Random springs in a harmonic Union Jack lattice: the zero-point energy

Atoms of mass 1 (A) and 2 (B) on the infinite Union Jack lattice (a square lattice of A sites, with a B site in every square joined to its corners) have one displacement x each. An A site (1/2 of all) has 4 square bonds and 4 diagonal bonds, and a B site has 4 diagonal bonds. A bond costs ½K(x_i − x_j)², with K = 1 (square) and 2 (diagonal), and each site has a tether ½x². Independently, with probability 1/2, each square bond has its stiffness multiplied by 3.
Bound the quantum ground-state energy per atom, e, with ħ = 1.

Bounds and ranges, including those in percent, are rounded outwards (lower ends down, upper ends up). Gaps and other percentages come from the printed bounds.

Let ξ = 1 or 3 be the factor on a square bond's stiffness, so that ξ_k = ⟨ξᵏ⟩ = 2, 5, 14, 41. With D the force-constant matrix in mass-weighted coordinates, e = ½ tr √D per atom. This is 1.39757 to 1.39758 if every ξ = 1, and 1.63850 to 1.63851 if every ξ = 3. It is jointly concave in the ξ's and, as a trace norm, jointly convex in their square roots. By Jensen's inequality, the uniform crystal with ξ = 2 gives e ≤ 1.5260, and that with ξ = 1.866 ≤ ⟨√ξ⟩² gives e ≥ 1.5098. Raising one ξ lowers D^(−1/2), and with it the slope of e in any other, so e is also concave in the probability. Two pure domains thus give e ≥ 1/2 × 1.39757 + 1/2 × 1.63850 ≥ 1.5180.

At most μ₀ = 1 mode per atom can have ω > 0. The moments μ_k = tr Dᵏ per atom are sums over closed walks on the springs. Staying on one has the weight K(1/m_i + 1/m_j), and stepping to another at the same atom ±K/m (a tether is a spring with one end fixed). Using one square bond j times brings a factor ξ_j:
μ₁ = 27/4 + 2ξ₁ = 43/4
μ₂ = 469/8 + 36ξ₁ + 4ξ₂ + 6ξ₁² = 1397/8
μ₃ = 9153/16 + 510ξ₁ + 108ξ₂ + 162ξ₁² + 8ξ₃ + 36ξ₁ξ₂ + 12ξ₁³ = 53569/16
μ₄ = 188721/32 + 6552ξ₁ + 2008ξ₂ + 2948ξ₁² + 288ξ₃ + 1296ξ₁ξ₂ + 432ξ₁³ + 16ξ₄ + 96ξ₁ξ₃ + 54ξ₂² + 156ξ₁²ξ₂ + 16ξ₁⁴ = 2219249/32

Now 2e sums ω over the modes, and μ_k sums ω²ᵏ. By Hölder's inequality, e ≤ ½√(μ₀μ₁) ≤ 1.6394 and e ≥ ½√(μ₁³/μ₂) ≥ 1.3336. Polynomials that are nonnegative for ω ≥ 0 and have no odd power beyond ω, summed over the modes, do better:
(ω − 2)²(ω − 5)²(ω² + 14ω + 59) = ω⁶ − 68ω⁴ + 2211ω² − 6860ω + 5900 ≥ 0, so 13720e ≤ 5900μ₀ + 2211μ₁ − 68μ₂ + μ₃, or e ≤ 1.5410.
ω(ω − 3)²(ω − 5)²(79ω³ + 1264ω² + 7201ω + 15360) = 79ω⁸ − 5597ω⁶ + 145549ω⁴ − 2066175ω² + 3456000ω ≥ 0, so 6912000e ≥ 2066175μ₁ − 145549μ₂ + 5597μ₃ − 79μ₄, or e ≥ 1.4547.

Such polynomials with n double roots need the moments up to μ_2n, and the best roots are Gauss nodes. The moments are exact, from an expansion in the fluctuations of ξ with the listed number of terms.
n | μ_2n/μ_(2n−1) | terms | e ≥ | e ≤ | gap/upper bound | seconds from n − 1 to n
2 | 20.7 | 176 | 1.463 | 1.535 | 4.7% | 0.002
3 | 22.7 | 1296 | 1.5111 | 1.5249 | 0.90% | 0.005
4 | 24.0 | 9253 | 1.5175 | 1.5237 | 0.41% | 0.03
5 | 25.0 | 63149 | 1.5194 | 1.5228 | 0.22% | 0.2
6 | 25.6 | 418781 | 1.52149 | 1.52252 | 0.068% | 2
7 | 26.1 | 2731849 | 1.52192 | 1.52248 | 0.037% | 20
In all, 1.52192 ≤ e ≤ 1.52248.

The random mixture lies 0.25% to 0.30% above two pure domains. At other probabilities, with n = 6:
probability | μ₁ | μ₂ | e ≥ | e ≤ | excess over domains
0.1 | 9.15 | 117.665 | 1.42264 | 1.42336 | 0.06% to 0.12%
0.25 | 9.75 | 138.125 | 1.46040 | 1.46123 | 0.17% to 0.24%
0.75 | 11.75 | 214.125 | 1.58039 | 1.58163 | 0.13% to 0.22%
0.9 | 12.35 | 239.265 | 1.61473 | 1.61607 | 0.01% to 0.11%